Proving the ground-state spin of a seven-site cluster with 12 bonds as the repulsion varies

The seven sites have one orbital each, and the 12 bonds are 1–2–3–4, 1–4, 1–5, 1–6, 1–7, 2–4, 2–5, 2–7, 3–5 and 3–6. The Hamiltonian is H = −t Σ hᵢⱼ + U Σ nᵢ↑nᵢ↓, where hᵢⱼ = Σσ (c†ᵢσ cⱼσ + h.c.) hops along a bond. Here t = 1, so energies are in units of t.

E(S) is the finite model's lowest energy with eight electrons and total spin S. Which spin is lowest at each point of 6 ≤ U ≤ 24?

Lower bounds are rounded down, intervals where the spin is proved are rounded inwards, and those that contain a crossing outwards. Percentages come from the printed intervals.

The one-electron levels are −3.709, −0.743, −0.312, 0, 0.548, 1.659 and 2.558, so eight free electrons close a shell below a gap of 0.548. Values on a grid prove nothing in between, but each E is a minimum of functions linear in U, and so is concave. It therefore lies above the chord through any two lower bounds, between their points, and below the straight line ⟨H(U)⟩ of any one trial state, whose slope is that state's number of doubly occupied sites. The lower bounds below come from verified Cholesky factorizations (the numbers of multiplets are 490 for S = 0 and 588 for S = 1; 0.9 s in all), and the lines from the lowest state at each point, rounded upwards.

U | E(0) ≥ | line above E(0) | E(1) ≥ | line above E(1) | other spins ≥
6 | 0.8577 | −6.8778 + 1.2893U | 1.0000 | −6.6245 + 1.2708U | 1.5067
8 | 3.3178 | −6.137 + 1.1819U | 3.4126 | −5.8254 + 1.1548U | 3.7754
10 | 5.6166 | −5.607 + 1.1224U | 5.6564 | −5.2987 + 1.0956U | 5.9203
11.5 | 7.2778 | −5.3072 + 1.0944U | 7.2794 | −5.0296 + 1.0704U | 7.4889
12 | 7.8231 | −5.2214 + 1.0871U | 7.8130 | −4.9566 + 1.0642U | 8.0074
16 | 12.0869 | −4.71 + 1.0499U | 12.0016 | −4.5532 + 1.0347U | 12.1116
24 | 20.3529 | −4.1779 + 1.0222U | 20.1834 | −4.1743 + 1.015U | 20.2110

The lines above E(1) from U = 16 and 24 meet at U ≈ 19.2335, at a height of 15.3477. The nearest rival chord, under the other spins, is at 15.3853 there and clears both ends too, so S = 1 on that whole interval. Between U = 10 and 11.5, the chord under E(1) minus the line −5.607 + 1.1224U above E(0) goes from 0.0394 to −0.0212, which gives S = 0 from 10 up to 10.975. Between U = 12 and 11.5, the chord under E(0) minus the line −4.9566 + 1.0642U above E(1) goes from 0.0093 to −0.0039, which gives S = 1 from 12 down to 11.648. The points were chosen one at a time, each near the middle of a long stretch that was still open. Using every interval's chords and the lines from its two ends, they decide this much:

point added | proved | share of the range left open
6 and 24 | S = 0 on (6, 6.63); S = 1 on (22.96, 24) | 91%
16 | S = 0 on (6, 6.75); S = 1 on (15.04, 24) | 46%
12 | S = 0 on (6, 6.92); S = 1 on (11.91, 24) | 28%
10 | S = 0 on (6, 7.13) and (9.06, 10.89); S = 1 on (11.77, 24) | 16%
8 | S = 0 on (6, 10.89); S = 1 on (11.77, 24) | 4.9%
11.5 | S = 0 on (6, 11.53); S = 1 on (11.61, 24) | 0.44%

The singlet and the triplet cross somewhere in 11.53 ≤ U ≤ 11.61. At U = 11.5 their lines' slopes are 1.0944 and 1.0704, so raising U favours the triplet.